Ten s and d bosons between the U(5), O(6) and SU(3) limits: the lowest L = 8 level

In the interacting boson model of a nucleus, ten bosons occupy one s and five d states. With n_d the number of d bosons, d̃_m = (−1)^m d_(−m) and T_k = [d† × d̃] coupled to rank k,
H = 20 n_d − Q·Q, Q = d†s + s†d̃ − 0.4 (√7/2) T₂,
in units of the quadrupole strength. Bound E, the lowest energy with angular momentum L = 8.

After allowing for any numerical error, bounds are rounded outwards (lower ones down, upper ones up), and gaps come from the printed numbers. In the pair matrices, diagonal elements are rounded down, and the others away from zero.

Q = 0.6 Q′ + 0.4 Q″ mixes generators of O(6) and SU(3), so Q·Q = 0.6 Q′·Q′ + 0.4 Q″·Q″ − 0.42 T₂·T₂. In the labels σ of O(6) and τ of O(5), Q′·Q′ = σ(σ + 4) − τ(τ + 3), while Q″·Q″ = C/2 − 3L(L + 1)/8 with the SU(3) Casimir C = λ² + μ² + λμ + 3λ + 3μ, and T₂·T₂ = [4n_d(n_d + 5) − 4τ(τ + 3) + L(L + 1)]/14. So at L = 8, H = f − 0.6 σ(σ + 4) − 0.2 C, with f = 20.6 n_d + 0.12 n_d² + 0.48 τ(τ + 3) + 12.96, and E is at least the sum of the parts' minima. This L allows τ = 4, 5, 6, 7, 8, … with n_d = τ, τ + 2, …, and f is least at n_d = 4, τ = 4. With σ ≤ 10 and C ≤ 20·23 (at λ = 20, μ = 0), E ≥ 110.72 − 84 − 92 ≥ −65.28. The first two parts both conserve τ, and together are tridiagonal in n_d, since σ(σ + 4) = 10·14 − P†P with P = d̃·d̃ − s². At τ = 4 the diagonal is (44.72, 93.12, 152.08, 221.6) and the off-diagonal −0.6·(√780, √720, √204), with no eigenvalue below 39.27. Next, τ = 5 has none below 62.32, τ = 6 none below 87.59 and τ = 7 none below 114.98, nor do the remaining τ. So E ≥ 39.27 − 92 ≥ −52.73.

H is also a sum over 45 pairs, once one-body terms are shared among 9 partners. On the pair states (s², d²) of spin 0, (sd, d²) of spin 2 and d² of spin 4, the pair Hamiltonian, rounded so that its lowest eigenvalues can only fall, is [−1.1112, −4.4722; −4.4722, 3.6], [−0.4756, 1.4967; 1.4967, 4.28] and 4, with lowest eigenvalues ≥ −3.8103, −0.9075 and 4. So E ≥ 45·(−3.8103) ≥ −171.47. Fixing ⟨L·L⟩ = 72 gives −65.07. That optimum is no state, since its unrounded moments give ⟨|d†s − s†d̃|²⟩ ≈ −52 and ⟨T₃·T₃⟩ ≈ −2.2.

Squares of one-body operators can't be negative, so they can be subtracted from H first, as can any multiple of L·L − 72, which vanishes in this sector. The best choice, rounded, is O₁†·O₁ + 0.635 (L·L − 72), with O₁ = −0.44 d†s + 0.75 s†d̃ + 0.06 (√7/2) T₂. The pair matrices become [−0.3103, −2.9964; −2.9964, 11.2503], [−0.8098, 1.4619; 1.4619, 8.1356] and −1.0407, with lowest eigenvalues ≥ −1.0408, −1.0427 and −1.0407. So E ≥ 45·(−1.0427) ≥ −46.93. Unrounded, the bound is −46.85. Reoptimized, it falls to −62.49 without the squares of rank 2, while any other one kind can be left out to these digits.

The lowest L = 8 states of the three symmetry limits, and diagonalization (86 states), give upper bounds. The relaxations' moments are uncertified.
source | bound on E | ⟨n_d⟩ | ⟨n_d²⟩ | ⟨Q·Q⟩
U(5) vibrator | ≤ −4.07 | 4.00 | 16.00 | 84.08
O(6) γ-soft rotor | ≤ −8.50 | 5.36 | 30.45 | 115.78
SU(3) rotor | ≤ 9.47 | 6.95 | 50.08 | 129.49
diagonalization | ≤ −27.66 | 4.80 | 24.08 | 123.62
with squares (30 ms) | ≥ −46.85 | 3.56 | 24.20 | 118.07
pairs and L·L (20 ms) | ≥ −65.07 | 3.26 | 32.57 | 130.21
So −46.85 ≤ E ≤ −27.66, with the lower bound from the unrounded squares, which aren't printed. Relative to the quadrupole energy 123.62, the gaps are 30% for the separate Casimirs, 20% for the tridiagonal bound, 30% for pairs with ⟨L·L⟩ fixed and 16% with squares. Those last two fix only the mean of L·L, and mixing 6/35 of the true L = 20 level into the L = 0 one meets that at the energy (6/35)·180.00 + (29/35)·(−88.71) ≈ −42.65, which no positivity condition could exclude.

Two lower bounds and the upper bound, for even L up to 8:
L | tridiagonal | with squares | E ≤
0 | −132.77 | −92.14 | −88.71
2 | −119.16 | −88.61 | −80.95
4 | −101.08 | −79.84 | −67.72
6 | −78.86 | −65.89 | −49.79
8 | −52.73 | −46.85 | −27.66
E(2) − E(0) lies between 0.10 and 11.19, and the ratio [E(4) − E(0)]/[E(2) − E(0)] between 1.09 and 209.90.